19 free fermions in an undecomino

A B · ·
C D E ·
F G H I
J K · ·

A to K are unit squares. Spinless fermions fill the lowest 19 levels λₙ of the continuum −∇² in their union, which has hard walls. Bound each level and the total energy. Which particle numbers close a shell?

Bounds, including those on the gaps between levels, are rounded outwards (lower ones down, upper ones up). Gaps and percentages come from the printed bounds.

With area 11, the Li–Yau bound on the sum is 2π×19²/11 ≥ 206.2. Cutting the region into rectangles, and freeing each side that isn't entirely wall, lowers every level. A rectangle's levels are π² times the sum of (half-waves/length)² along x and y:

piece | size | hard on | levels/π²
ABCDFGJK | 2×4 | left, bottom, top | (1/4)² + (1/4)² = 1/8; (1/4)² + (1/2)² = 5/16; (1/4)² + (3/4)² = 5/8; (3/4)² + (1/4)² = 5/8; (3/4)² + (1/2)² = 13/16; (1/4)² + 1 = 17/16; (3/4)² + (3/4)² = 9/8; (3/4)² + 1 = 25/16; (1/4)² + (5/4)² = 13/8; (5/4)² + (1/4)² = 13/8; (5/4)² + (1/2)² = 29/16; (3/4)² + (5/4)² = 17/8; (5/4)² + (3/4)² = 17/8; (1/4)² + (3/2)² = 37/16; too high: (5/4)² + 1 = 41/16
E | 1×1 | right, top | (1/2)² + (1/2)² = 1/2; too high: (1/2)² + (3/2)² = 5/2
HI | 2×1 | right, bottom | (1/4)² + (1/2)² = 5/16; (3/4)² + (1/2)² = 13/16; (5/4)² + (1/2)² = 29/16; (1/4)² + (3/2)² = 37/16; too high: (3/4)² + (3/2)² = 45/16

Hard partitions raise every level:

piece | size | levels/π²
ABCDFGJK | 2×4 | (1/2)² + (1/4)² = 5/16; (1/2)² + (1/2)² = 1/2; (1/2)² + (3/4)² = 13/16; 1 + (1/4)² = 17/16; (1/2)² + 1 = 5/4; 1 + (1/2)² = 5/4; 1 + (3/4)² = 25/16; (1/2)² + (5/4)² = 29/16; 1 + 1 = 2; (3/2)² + (1/4)² = 37/16; (1/2)² + (3/2)² = 5/2; (3/2)² + (1/2)² = 5/2; 1 + (5/4)² = 41/16; (3/2)² + (3/4)² = 45/16; 1 + (3/2)² = 13/4; (3/2)² + 1 = 13/4; too high: (1/2)² + (7/4)² = 53/16
E | 1×1 | 1 + 1 = 2; too high: 1 + 2² = 5
HI | 2×1 | (1/2)² + 1 = 5/4; 1 + 1 = 2; (3/2)² + 1 = 13/4; too high: (1/2)² + 2² = 17/4

Crouzeix–Raviart levels μₙ on triangles of diameter at most h give 1/λₙ ≤ 1/μₙ + (0.1893h)² (Liu). This proves λ₂₁ ≥ 31.2, which lets the Lehmann–Goerisch method turn 20 piecewise polynomial Ritz functions into lower bounds. Level by level, there are four lower bounds and two upper ones:

n | ≥ cut | ≥ enclosing 4×4 box | ≥ Liu | ≥ Lehmann | ≤ Ritz | ≤ partitioned
1 | 1.23 | 1.23 | 2.26 | 2.27301 | 2.27303 | 3.09
2 | 3.08 | 3.08 | 4.68 | 4.69991 | 4.69992 | 4.94
3 | 3.08 | 3.08 | 5.50 | 5.52743 | 5.52744 | 8.02
4 | 4.93 | 4.93 | 8.03 | 8.06517 | 8.06518 | 10.49
5 | 6.16 | 6.16 | 9.78 | 9.86174 | 9.86177 | 12.34
6 | 6.16 | 6.16 | 10.40 | 10.47796 | 10.47799 | 12.34
7 | 8.01 | 8.01 | 12.25 | 12.31419 | 12.31421 | 12.34
8 | 8.01 | 8.01 | 13.00 | 13.08808 | 13.08810 | 15.43
9 | 10.48 | 10.48 | 14.85 | 14.94553 | 14.94555 | 17.89
10 | 11.10 | 10.48 | 15.79 | 15.89923 | 15.89926 | 19.74
11 | 15.42 | 11.10 | 17.45 | 17.60165 | 17.60168 | 19.74
12 | 16.03 | 12.33 | 19.03 | 19.22148 | 19.22153 | 19.74
13 | 16.03 | 12.33 | 19.60 | 19.73920 | 19.73921 | 22.83
14 | 17.88 | 15.42 | 22.52 | 22.77718 | 22.77732 | 24.68
15 | 17.88 | 15.42 | 22.91 | 23.16865 | 23.16880 | 24.68
16 | 20.97 | 16.03 | 24.23 | 24.50472 | 24.50488 | 25.30
17 | 20.97 | 16.03 | 25.44 | 25.71825 | 25.71861 | 27.76
18 | 22.82 | 17.88 | 27.12 | 27.43005 | 27.43080 | 32.08
19 | 22.82 | 17.88 | 27.39 | 27.72922 | 27.72987 | 32.08

Below, bracketing sums the cut and partitioned columns, and the finer Liu row and the last row sum theirs. The other rows are separate runs. Rows with a polynomial degree use Lehmann–Goerisch and Ritz, on meshes that are plain or graded towards the re-entrant corners. Liu's totals are compared with the last upper bound.

method | size | total ≥ | total ≤ | gap/upper | time
bracketing | 3 and 3 pieces | 233 | 346 | 33% | –
Liu, h = 0.35 | 496 edges | 268.8 | – | 12% | 60 ms
Liu, h = 0.088 | 8320 edges | 302.2 | – | 0.93% | 1.4 s
degree 2 | 145 functions | no bound, as Ritz value 20 is 31.47 | 317.9 | – | 10 ms
degree 3 | 349 functions | 301.4 | 305.9 | 1.5% | 40 ms
degree 3, graded | 655 functions | 303.3 | 305.5 | 0.72% | 60 ms
degree 5, graded | 2761 functions | 305.0426 | 305.0452 | 0.00085% | 0.4 s

With λ₂₀ ≥ 29.47385, the lower bounds' mean spacing is 1.43. The widest proved gaps follow 13 particles (at least 3.03, or 2.1 spacings), three particles (at least 2.53, or 1.8 spacings) and one particle (at least 2.42, or 1.7 spacings). Even the narrowest, after 18 particles, is at least 0.29, so all 19 levels are simple.